A gap from dropping squares of the density: one O–O σ bond and two lone pairs of dimethyl peroxide with its C1–O2–O3–C4 dihedral at 0°

Dimethyl peroxide (C₂H₆O₂, SMILES COOC, with its heavy atoms numbered from the left), turned about its O2–O3 bond so that the dihedral C1–O2–O3–C4 is 0° (from 113°). Bond lengths in Å: O2–O3 1.42. We keep 6 electrons in 4 delocalized RHF/6-31G orbitals, named by their main parts, and freeze the other 28. Filled in the mean field: 1 = sp(O2) + sp(O3) + σ(O2–O3), 2 = sp(O2) − sp(O3), 3 = sp(O2) + sp(O3) − σ(O2–O3). Empty: 4 = σ*(O2–O3).
H = Σ h_pq E_pq + ½ Σ (pq|rs) (E_pq E_rs − δ_qr E_ps), where E_pq = a†_p↑ a_q↑ + a†_p↓ a_q↓. It is defined by these rounded integrals, in millihartree, with h_pq = h_qp and (pq|rs) = (qp|rs) = (rs|pq). Any others are small, and are set to zero.
h11 = −3934, h22 = −3411, h33 = −3154, h44 = −2981, h13 = 144, h24 = −247
(11|11) = 706, (11|22) = 599, (11|33) = 553, (11|44) = 665, (22|22) = 620, (22|33) = 557, (22|44) = 583, (33|33) = 568, (33|44) = 595, (44|44) = 717
(12|12) = 175, (13|13) = 63, (14|14) = 115, (23|23) = 159, (24|24) = 63, (34|34) = 161
(11|13) = −55, (11|24) = 99, (22|13) = 26, (22|24) = 25, (33|13) = −10, (33|24) = 2, (44|13) = −66, (44|24) = 67
(12|14) = 102, (12|23) = 132, (12|34) = −123, (13|24) = −38, (14|23) = 31, (14|34) = −85, (23|34) = −122

The aim is a proved window on the lowest singlet level of one symmetry, with a gap that comes from an operator below H whose levels can be written down. The exact low levels and their states were computed first, by diagonalization. No proof relies on them, but they were used to pose the problem, and help to choose the symmetry, where to start, which bounds to try or keep and when to stop. A ket such as |2u2d⟩ is the normalized, spin-adapted configuration with those occupations n1, n2, …, where u and d are single electrons that raise and lower the running spin by ½ (Condon–Shortley phases, creators in orbital order). Numbers are shown rounded, so 0.00 need not be exactly zero, and bounds are rounded outwards. Any number whose inputs aren't all shown comes from unrounded values, and a list of the lowest or largest may stop within a tie.

Setting up
Every term of H conserves the parity of n2 + n4. E₁ ≤ E₂ ≤ … are the levels of H on the 6 singlet configurations of 6 electrons with n2 + n4 even.
Measure energies from ⟨2220|H|2220⟩ = 2h11 + 2h22 + 2h33 + (11|11) + (22|22) + (33|33) + 4(11|22) + 4(11|33) + 4(22|33) − 2(12|12) − 2(13|13) − 2(23|23) = −2·3934 − 2·3411 − 2·3154 + 706 + 620 + 568 + 4·599 + 4·553 + 4·557 − 2·175 − 2·63 − 2·159 = −13062. The mean field of |2220⟩, F_pq = h_pq + Σ_r n_r [(pq|rr) − ½(pr|rq)], has F11 = −1162, F22 = −813, F33 = −588 and F44 = 366, with the rest at most 1 in size.
The diagonal energies:
  |2220⟩ at 0
  ⟨2u2d|H|2u2d⟩ = F44 − F22 − (22|44) + 2(24|24) = 366 + 813 − 583 + 2·63 = 722
  ⟨2202|H|2202⟩ = 2F44 − 2F33 + (33|33) + (44|44) − 4(33|44) + 2(34|34) = 2·366 + 2·588 + 568 + 717 − 4·595 + 2·161 = 1135
  |2022⟩ at 1489, |u2d2⟩ at 1571, |0222⟩ at 2049

A trial state for E₁
Let ψ be the normalized lowest state in a trial space of selected configurations, with the mean μ (an upper bound), the residual r = (H − μ)ψ and the variance σ² = |r|². Select |2220⟩. Then μ = 0.0 and σ² = 57600. Adding a configuration f, with residual r and Δ = H_ff − μ, should lower μ by the second-order gain √(Δ²/4 + r²) − Δ/2 ≈ r²/Δ. Each addition cancels its share of σ², but brings new residuals.
Candidates to add:
  |2202⟩: r = 161, Δ = 1135, gain 22, share 45%
  |2022⟩: r = 63, Δ = 1489, gain 2.7, share 7%
  |u2d2⟩: r = 120, Δ = 1571, gain 9.1, share 25%
  |0222⟩: r = 115, Δ = 2049, gain 6.4, share 23%
Add |2202⟩ and |u2d2⟩, the best two of these for μ. Then μ = −32.38 and σ² = 14100. If the first level is E and the second is at least β > μ, then ⟨(H − E)(H − β)⟩ ≥ 0 gives Temple's bound E ≥ μ − σ²/(β − μ), whose last term is the loss.

Dropping every square
For any occupations ν, put ρ_pp = n_p − ν_p and, for p < q, ρ_pq = E_pq + E_qp. With a and b running over these pairs, H = c + Σ u_a ρ_a + W, where W = ½ Σ (a|b) ρ_a ρ_b and u_pq = h_pq + Σ_r [ν_r (pq|rr) − ½(pr|rq)]. Any part of W with a positive definite matrix is a sum of squares and can be dropped, as in Onsager's argument.
Take ν from |2220⟩, so that u_pq = F_pq + ½ Σ_r (ν_r − 1)(pr|rq):
  u11 = −1162 + ½(706 + 175 + 63 − 115) = −747.5
  u22 = −813 + ½(175 + 620 + 159 − 63) = −367.5
  u33 = −588 + ½(63 + 159 + 568 − 161) = −273.5
  u44 = 366 + ½(115 + 63 + 161 − 717) = 177
  u13 = −1 + ½(−55 + 132 − 10 + 85) = 75
  u24 = 0 + ½(102 + 25 − 122 − 67) = −31
There W has the mean ½ Σ (pq|pq)⟨ρ_pq²⟩ = 115 + 63 + 161 = 339, so c = −339. The rounded matrix (a|b) is positive definite, by an exact check, once 0.5 is added to each (pq|pq) with p < q. As ρ_pq² ≤ 4, this shows that W ≥ −½·0.5·4·6 = −6. That leaves the one-electron operator 2432 + Σ u_pq E_pq. Rotating the orbitals within each symmetry to diagonalize u turns its diagonal into −759.1, −369.3, −261.9 and 178.8. The lowest fillings in this sector:
  2220, one singlet: 2432 − 2·759.1 − 2·369.26 − 2·261.9 = −348.5
  2121, one singlet: −348.5 + 369.26 + 178.76 = 199.5
  2202, one singlet: −348.5 + 2·261.9 + 2·178.76 = 532.8
So E₁ ≥ −349 and E₂ ≥ 199. With β = 199, E₁ ≥ −32.38 − 14100/231 = −94.

Keeping the Coulomb terms
For a diagonal bound, keep back C = ½κ Σ (pp|qq) ρ_pp ρ_qq − ½η Σ ρ_pp² from W, and borrow ½ε ρ_pq² for each p < q, with ε large enough that the rest is positive definite given Σ ρ_pp = 0. Since ρ_pq is at most m = 2 − |n_p + n_q − 2| in size, H is at least the diagonal B = c + Σ u_pp ρ_pp + C − Σ |u_pq| m − ½ε Σ m². Scan 21 pairs of κ and η. With β for level 2 of B, these rows have the best pair and some others:
  κ = 0 and η = 0: ε = 0.5, β = 141.5
  κ = 0.5 and η = 0: ε = 94.5, β = −192
  κ = 0.8 and η = 0: ε = 388, β = −1764
  κ = 1 and η = 5: ε = 1834.5, β = −10425
  κ = 1 and η = 10: ε = 867, β = −4640
  κ = 1 and η = 20: ε = 383, β = −1776
  κ = 1 and η = 40: ε = 141, β = −404
With κ = 0 and η = 0, an exact check allows ε = 0.5, and B is lowest in this sector for these occupations:
  2220, one singlet: −339 + 0 + 0 − 62 − 3 = −404
  2121, one singlet: −339 + 544.5 + 0 − 62 − 2 = 141.5
  2202, one singlet: −339 + 901 + 0 − 150 − 3 = 409
So E₁ ≥ −404 and E₂ ≥ 141. With β = 141, E₁ ≥ −32.38 − 14100/173 = −114.
Keeping squares within bonds was also tried, and gives β = −13.5 (computed), so it isn't used. Treating the lowest few configurations exactly was also tried, and gives β = 609 in the best try (computed), but the simpler bounds above are kept.

Improving the trial state for E₁
Candidates to add:
  |2u2d⟩: r = −0.14·173 + 0.079·92 = −17, Δ = 754, gain 0.38, share 2%
  |2022⟩: r = 0.987·63 − 0.14·159 + 0.079·187 = 55, Δ = 1521, gain 2.0, share 21%
  |0222⟩: r = 0.987·115 − 0.14·63 − 0.079·9.9 = 104, Δ = 2081, gain 5.2, share 77%
Add |2022⟩ and |0222⟩, the best two of these for the window. Then μ = −39.02 and σ² = 107. So E₁ ≥ −39.024 − 107/238 = −39.48.

Result
So E₁ lies in [−39.48, −39.02], a window of 0.46. Diagonalization gives E₁ = −39.173 and E₂ = 638 (computed).
Temple's loss with each β, for the states with σ² = 14100 and 107.3:
  no squares kept, β = 199: 61 and 0.45
  Coulomb terms, β = 141: 81 and 0.60
  the exact E₂, β = 638: 21 and 0.16

A second case: two C–H σ bonds and one lone pair of dimethyl peroxide with its O3–C4 bond stretched to 2.20 Å

Dimethyl peroxide (C₂H₆O₂, SMILES COOC, with its heavy atoms numbered from the left), with its O3–C4 bond stretched from 1.40 to 2.20 Å. Bond lengths in Å: C4–H8, C4–H9 1.09. We keep 6 electrons in 5 localized RHF/6-31G orbitals, and freeze the other 28. Filled in the mean field: 1 = σ(C4–H8), 2 = σ(C4–H9), 3 = p(O3). Empty: 4 = σ*(C4–H9), 5 = σ*(C4–H8).
Now H has these integrals:
h11 = −2673, h22 = −2657, h33 = −2115, h44 = −1761, h55 = −1764, h12 = −160, h13 = −2, h14 = −46, h15 = −220, h23 = −6, h24 = −225, h25 = −49, h34 = 2, h35 = 1, h45 = −17
(11|11) = 696, (11|22) = 414, (11|33) = 212, (11|44) = 409, (11|55) = 638, (22|22) = 694, (22|33) = 208, (22|44) = 636, (22|55) = 410, (33|33) = 791, (33|44) = 204, (33|55) = 207, (44|44) = 635, (44|55) = 403, (55|55) = 636
(12|12) = 18, (14|14) = 20, (15|15) = 158, (24|24) = 159, (25|25) = 20, (34|34) = 1, (45|45) = 18
(11|12) = 19, (11|14) = 5, (11|15) = 4, (11|24) = 96, (11|25) = 30, (11|34) = 2, (11|45) = 3, (22|12) = 20, (22|13) = 1, (22|14) = 29, (22|15) = 95, (22|23) = −4, (22|24) = 5, (22|25) = 4, (22|34) = 5, (22|45) = 3, (33|14) = −4, (33|15) = 21, (33|24) = 23, (33|25) = −3, (33|34) = −14, (33|45) = −4, (44|12) = 12, (44|14) = 23, (44|15) = 95, (44|23) = −4, (44|24) = −24, (44|25) = 1, (44|34) = 6, (44|45) = −1, (55|12) = 12, (55|14) = 1, (55|15) = −23, (55|24) = 95, (55|25) = 23, (55|34) = 2, (55|45) = −1
(12|14) = 16, (12|15) = 9, (12|24) = 9, (12|25) = 16, (12|45) = 14, (14|15) = 3, (14|24) = −6, (14|25) = 14, (14|45) = 16, (15|24) = 41, (15|25) = −7, (15|45) = −7, (23|24) = 2, (24|25) = 2, (24|34) = −2, (24|45) = −7, (25|45) = 16

The aim is a proved window on the lowest singlet level, with a gap that comes from an operator below H whose levels can be written down. Again the exact levels and states were used to pose the problem, and help to choose where to start, which bounds to try or keep and when to stop.

Setting up
E₁ ≤ E₂ ≤ … are the levels of H on the 50 singlet configurations of 6 electrons.
Measure energies from ⟨22200|H|22200⟩ = 2h11 + 2h22 + 2h33 + (11|11) + (22|22) + (33|33) + 4(11|22) + 4(11|33) + 4(22|33) − 2(12|12) = −2·2673 − 2·2657 − 2·2115 + 696 + 694 + 791 + 4·414 + 4·212 + 4·208 − 2·18 = −9409. The mean field of |22200⟩ has F11 = −743, F22 = −737, F33 = −484, F44 = 557, F55 = 568, F12 = −121, F23 = −10 and F45 = −18, with the rest at most 2 in size.
The lowest diagonal energies:
  |22200⟩ at 0
  ⟨22ud0|H|22ud0⟩ = F44 − F33 − (33|44) + 2(34|34) = 557 + 484 − 204 + 2 = 839 (p(O3) → σ*(C4–H9))
  ⟨22u0d|H|22u0d⟩ = F55 − F33 − (33|55) = 568 + 484 − 207 = 845 (p(O3) → σ*(C4–H8))
  ⟨u22d0|H|u22d0⟩ = F44 − F11 − (11|44) + 2(14|14) = 557 + 743 − 409 + 2·20 = 931 (σ(C4–H8) → σ*(C4–H9))
  |2u20d⟩ at 935, |2u2d0⟩ at 976

A trial state for E₁
Select |22200⟩. Then μ = 0.0 and σ² = 56500.
Candidates to add:
  |20220⟩ (σ(C4–H9)² → σ*(C4–H9)²): r = 159, Δ = 1691, gain 15, share 45%
  |uu2dd⟩: r = 47, Δ = 1828.5, gain 1.2, share 4%
  |ud2ud⟩: r = −55, Δ = 1543.5, gain 2.0, share 5%
  |02202⟩ (σ(C4–H8)² → σ*(C4–H8)²): r = 158, Δ = 1718, gain 14, share 44%
Add |20220⟩ and |02202⟩, the best two of these for μ. Then μ = −28.99 and σ² = 6470.

Dropping every square
Take ν from |22200⟩, so that u_pq = F_pq + ½ Σ_r (ν_r − 1)(pr|rq):
  u11 = −743 + ½(696 + 18 − 20 − 158) = −475
  u22 = −737 + ½(18 + 694 − 159 − 20) = −470.5
  u33 = −484 + ½(791 − 1) = −89
  u44 = 557 + ½(20 + 159 + 1 − 635 − 18) = 320.5
  u55 = 568 + ½(158 + 20 − 18 − 636) = 330
  u12 = −121 + ½(19 + 20 + 6 + 7) = −95
  u14 = −1, u15 = 13.5, u23 = −11, u24 = 16.5, u25 = −1.5, u34 = −9, u35 = 1, u45 = −14.5
There W has the mean ½ Σ (pq|pq)⟨ρ_pq²⟩ = 20 + 158 + 159 + 20 + 1 = 358, so c = −358. The rounded matrix (a|b) is positive definite, by an exact check, once 0.5 is added to each (pq|pq) with p < q. As ρ_pq² ≤ 4, this shows that W ≥ −½·0.5·4·10 = −10. That leaves the one-electron operator 1701 + Σ u_pq E_pq. Rotating the orbitals to diagonalize u turns its diagonal into −568.1, −378.3, −88.9, 310.3 and 341.0. The lowest fillings in this sector:
  22200, one singlet: 1701 − 2·568.1 − 2·378.3 − 2·88.9 = −369.6
  22110, one singlet: −369.6 + 88.9 + 310.3 = 29.6
  22101, one singlet: −369.6 + 88.88 + 340.95 = 60.2
So E₁ ≥ −370 and E₂ ≥ 29. With β = 29, E₁ ≥ −28.99 − 6470/58.0 = −141.

Keeping squares within bonds
To keep more, split the orbitals into pieces, and keep back from W some squares within single pieces. Borrow ½ε ρ_pq² for each pair across pieces, with ε the least whole number that makes the rest positive definite given Σ ρ_pp = 0. For such a pair u ρ_pq − ½ε ρ_pq² ≥ −(|u| + ε) m, where m can be n_p + n_q, 2 or 4 − n_p − n_q, and we take these for ν_p + ν_q below, at and above 2. What remains is a sum of independent pieces, whose levels add.
The pieces are (1,5), (2,4) and orbital 3. With nothing kept, ε = 1 and level 2 is β = −11, with three electrons in (2,4) and one electron in orbital 3. Each round scans a grid of multiples for each square, and a grid of changes to all of them at once. Each row is the best of one scan.
Changing these multiples of squares, with any others as they were (a negative one is borrowed):
  35(ρ15 − 0.1(ρ55 − ρ11))²: ε = 1, β = 34
  40(ρ24 − 0.1(ρ44 − ρ22))²: ε = 1, β = 30
  10(ρ11 + ρ55)²: ε = 1, β = −11
  10(ρ22 + ρ44)²: ε = 1, β = −2
  150ρ33²: ε = 1, β = 139
  15(ρ15 − 0.1(ρ55 − ρ11))², 15(ρ24 − 0.1(ρ44 − ρ22))², 25(ρ11 + ρ55)², 25(ρ22 + ρ44)² and 25ρ33²: ε = 1, β = 84
Keep 150ρ33². Level 2 then has three electrons in (2,4) and one electron in orbital 3.
Changing these multiples of squares:
  35(ρ15 − 0.1(ρ55 − ρ11))²: ε = 1, β = 184
  40(ρ24 − 0.1(ρ44 − ρ22))²: ε = 1, β = 180
  10(ρ11 + ρ55)²: ε = 1, β = 139
  10(ρ22 + ρ44)²: ε = 1, β = 148
  100ρ33²: ε = 1, β = 89
  15(ρ15 − 0.1(ρ55 − ρ11))², 15(ρ24 − 0.1(ρ44 − ρ22))², 25(ρ11 + ρ55)², 25(ρ22 + ρ44)² and 175ρ33²: ε = 1, β = 234
Keep 15(ρ15 − 0.1(ρ55 − ρ11))², 15(ρ24 − 0.1(ρ44 − ρ22))², 25(ρ11 + ρ55)², 25(ρ22 + ρ44)² and 175ρ33². Level 2 then has three electrons in (2,4) and one electron in orbital 3. Another round finds nothing worth keeping.
Keeping 15(ρ15 − 0.1(ρ55 − ρ11))² + 15(ρ24 − 0.1(ρ44 − ρ22))² + 25(ρ11 + ρ55)² + 25(ρ22 + ρ44)² + 175ρ33², an exact check allows ε = 1. The pairs across pieces take c to −391 and the u_pp to −378, −362.5, −76, 305 and 314.5. Each piece's levels, for 0, 1, 2, … electrons:
  (1,5): 857; 418, 1112; singlets 29, 753, 1418 and triplet 693; 355, 1048; 730
  (2,4): 826; 402, 1072; singlets 29, 728, 1368 and triplet 668; 345, 1014; 711
  orbital 3: 852; 251; 0
The lowest sums that can be a singlet:
  nothing excited: −391 + 29.1 + 28.8 + 0 = −333.1
  three electrons in (2,4) and one electron in orbital 3: −391 + 29 + 345 + 251 = 234.0
  three electrons in (1,5) and one electron in orbital 3: −391 + 354.6 + 28.8 + 251 = 243.4
So E₁ ≥ −334 and E₂ ≥ 234. With β = 234, E₁ ≥ −28.99 − 6473/263 = −53.7.
Keeping the Coulomb terms was also tried, and gives β = 160.5 in the best try (computed), so it isn't used. Treating the lowest few configurations exactly was also tried, and gives β = 695 in the best try (computed), but the simpler bounds above are kept.

Improving the trial state for E₁
Candidates to add:
  |20202⟩: r = 0.992·20 − 0.092·18 − 0.090·18 = 17, Δ = 2369, gain 0.12, share 4%
  |ud220⟩ (σ(C4–H8) σ(C4–H9) → σ*(C4–H9)²): r = 0.0917·157 + 0.992·8.5 = 22.8, Δ = 1779, gain 0.29, share 8%
  |uu2dd⟩ (σ(C4–H8) σ(C4–H9) → σ*(C4–H9) σ*(C4–H8)): r = 0.992·46.8 − 0.092·71 − 0.090·71 = 33.5, Δ = 1857, gain 0.60, share 17%
  |ud2ud⟩: r = −0.992·55 + 0.092·13 + 0.090·13 = −52, Δ = 1572, gain 1.7, share 42%
  |ud202⟩ (σ(C4–H8) σ(C4–H9) → σ*(C4–H8)²): r = 0.0897·154 + 0.992·9.9 = 23.6, Δ = 1795, gain 0.31, share 9%
  |00222⟩ (σ(C4–H8)² σ(C4–H9)² → σ*(C4–H9)² σ*(C4–H8)²): r = −0.092·158 − 0.090·159 = −29, Δ = 3438, gain 0.24, share 13%
Add all but |20202⟩ and |ud220⟩, the best four of these for the window. Then μ = −31.6 and σ² = 1260. So E₁ ≥ −31.6 − 1260/266 = −36.4. Choosing by gain gives μ = −31.62, σ² = 1803, E₁ ≥ −38.5.

Result
So E₁ lies in [−36.4, −31.6], a window of 4.8. Diagonalization gives E₁ = −32.30 and E₂ = 775 (computed).
Temple's loss with each β, for the states with σ² = 6470 and 1260:
  no squares kept, β = 29: 110 and 21
  squares within bonds, β = 234: 25 and 4.7
  the exact E₂, β = 775: 8.0 and 1.6